Free energy of the hard-core lattice gas on the square lattice with two types of bond

The infinite square lattice has a site at each integer (x,y). Sites that differ by (1,0) share a bond of type 1, and those that differ by (0,1) share a bond of type 2. Each site holds n = 0 or 1 particles. The Boltzmann weight has a factor (1 − nᵢnⱼ) for each bond of type 1, (3/2)^(nᵢnⱼ) for each bond of type 2 and (1/2)^nᵢ for each site. Bound κ = lim Z^(1/N), where Z sums these weights on a rectangle of N sites with free boundaries. The free energy per site is −kT ln κ.

Bounds are rounded outwards (lower ones down, upper ones up), and the gaps between them come from the printed numbers.

Let λₙ and μₙ be the growth factors of Z per row on an open strip and on a cylinder, with rows of n sites along y. Building Z column by column instead uses a matrix S that is symmetric, because the weights are mirror symmetric. It is also positive semidefinite, by Schur's product theorem, since the matrix of weights along a bond of a row is. Rayleigh's principle for S, with half of a strip as trial vector, gives κ^(n−m) ≥ λₙ/λₘ for any m < n, and tr Sⁿ gives κⁿ ≤ μₙ (Calkin–Wilf).

Each growth factor is the top eigenvalue of a transfer matrix T. Rows equivalent under spatial symmetry form one class. Entry (i, j) sums the weights of all rows of class j that can follow one of class i. Rows that are forbidden, or that nothing can follow, are left out.

Strip of 1, on 0, 1: 2T = [2 1; 2 0], so λ₁ = (1 + √3)/2 ≈ 1.3660.
Strip of 2, on 00, 01, 11: 8T = [8 8 3; 8 4 0; 8 0 0] has the characteristic factor x³ − 12x² − 56x + 96, so λ₂ ≈ 1.9072.
Cylinder of 2, joined both ways round, on 00, 01, 11: 16T = [16 16 9; 16 8 0; 16 0 0] has the characteristic factor x³ − 24x² − 272x + 1152, so μ₂ ≈ 1.9674.
Strip of 3, on 000, 001, 010, 011, 101, 111: 32T = [32 32 16 24 8 9; 32 16 16 12 0 0; 32 32 0 0 8 0; 32 16 0 0 0 0; 32 0 16 0 0 0; 32 0 0 0 0 0] maps (16, 11, 11, 8, 8, 6) to (1350, 960, 928, 688, 688, 512), so 928/11 ≤ 32λ₃ ≤ 960/11. Numerically, λ₃ ≈ 2.6655.
Cylinder of 3, on 000, 001, 011, 111: 64T = [64 96 72 27; 64 64 24 0; 64 32 0 0; 64 0 0 0] maps (41, 28, 20, 15) to (7157, 4896, 3520, 2624), so 7157/41 ≤ 64μ₃ ≤ 3520/20. Numerically, μ₃ ≈ 2.7323.
Strip of 4, on 0000, 0001, 0010, 0011, 0101, 0110, 0111, 1001, 1011, 1111: 128T = [128 128 128 96 64 48 72 32 48 27; 128 64 128 48 32 48 36 0 0 0; 128 128 64 48 32 0 0 32 24 0; 128 64 64 48 0 0 0 0 0 0; 128 64 64 0 32 0 0 0 0 0; 128 128 0 0 0 0 0 32 0 0; 128 64 0 0 0 0 0 0 0 0; 128 0 128 0 0 48 0 0 0 0; 128 0 64 0 0 0 0 0 0 0; 128 0 0 0 0 0 0 0 0 0] maps (22, 16, 15, 11, 11, 11, 8, 11, 8, 6) to (10546, 7456, 7248, 5328, 5152, 5216, 3840, 5264, 3776, 2816), so 7456/16 ≤ 128λ₄ ≤ 5328/11. Numerically, λ₄ ≈ 3.7255.
Cylinder of 4, on 0000, 0001, 0011, 0101, 0111, 1111: 256T = [256 512 384 128 288 81; 256 384 192 64 72 0; 256 256 96 0 0 0; 256 256 0 64 0 0; 256 128 0 0 0 0; 256 0 0 0 0 0] maps (57, 39, 28, 27, 20, 15) to (55743, 38112, 27264, 26304, 19584, 14592), so 14592/15 ≤ 256μ₄ ≤ 19584/20. Numerically, μ₄ ≈ 3.8162.
Cylinder of 5, on 00000, 00001, 00011, 00101, 00111, 01011, 01111, 11111: 1024T = [1024 2560 1920 1280 1440 960 1080 243; 1024 2048 1152 768 576 384 216 0; 1024 1536 768 256 288 0 0 0; 1024 1536 384 512 0 192 0 0; 1024 1024 384 0 0 0 0 0; 1024 1024 0 256 0 0 0 0; 1024 512 0 0 0 0 0 0; 1024 0 0 0 0 0 0 0] maps (32, 22, 16, 15, 11, 11, 8, 6) to (175506, 120064, 85856, 82496, 61440, 59136, 44032, 32768), so 85856/16 ≤ 1024μ₅ ≤ 61440/11. Numerically, μ₅ ≈ 5.3334.

Each eigenvalue lies between a Rayleigh quotient and the largest ratio (Tv)ᵢ/vᵢ of a positive vector (Collatz–Wielandt), and what follows uses those enclosures unrounded, or the exact values. The table takes the best m, and gives the least gap so far in ln κ over the estimated entropy, Δ ≈ 0.467 per site.
n | m | κ ≥ | κ ≤ | gap/Δ | time
2 | 1 | 1.3961 | 1.4027 | 1.0% | <0.01 s
3 | 2 | 1.39758 | 1.39801 | 0.066% | <0.01 s
4 | 3 | 1.397649 | 1.397683 | 0.0052% | <0.01 s
5 | 4 | 1.3976525 | 1.3976556 | 0.00047% | <0.01 s
6 | 5 | 1.39765264 | 1.39765296 | 4.9×10⁻⁵% | <0.01 s
7 | 6 | 1.397652656 | 1.397652690 | 5.2×10⁻⁶% | <0.01 s
8 | 7 | 1.3976526563 | 1.3976526602 | 6.0×10⁻⁷% | <0.01 s

The trial vector may also weight the states 0, 1 along each side of the strip: (8, 9) lifts √(λ₃/λ₁) from 1.3968888 to 1.3976444, and (8, 9) lifts √(λ₅/λ₃) from 1.397651059 to 1.397652640. Strips and cylinders with rows along x give 1.397639 ≤ κ ≤ 1.397654 up to n = 10.

Altogether 0.3347941553 ≤ ln κ ≤ 0.3347941582. With all weights raised to the powers 1 ∓ 0.0002, μ₈ gives κ ≤ 1.3976896143 and κ ≤ 1.3976157087. As ln κ is convex in that power, chords to κ ≥ 1.3976526563 bound its slope, the mean log weight per site: −0.132213 ≤ ⟨ln w⟩ ≤ −0.132179. So the entropy has 0.466973 ≤ ln κ − ⟨ln w⟩ ≤ 0.467008.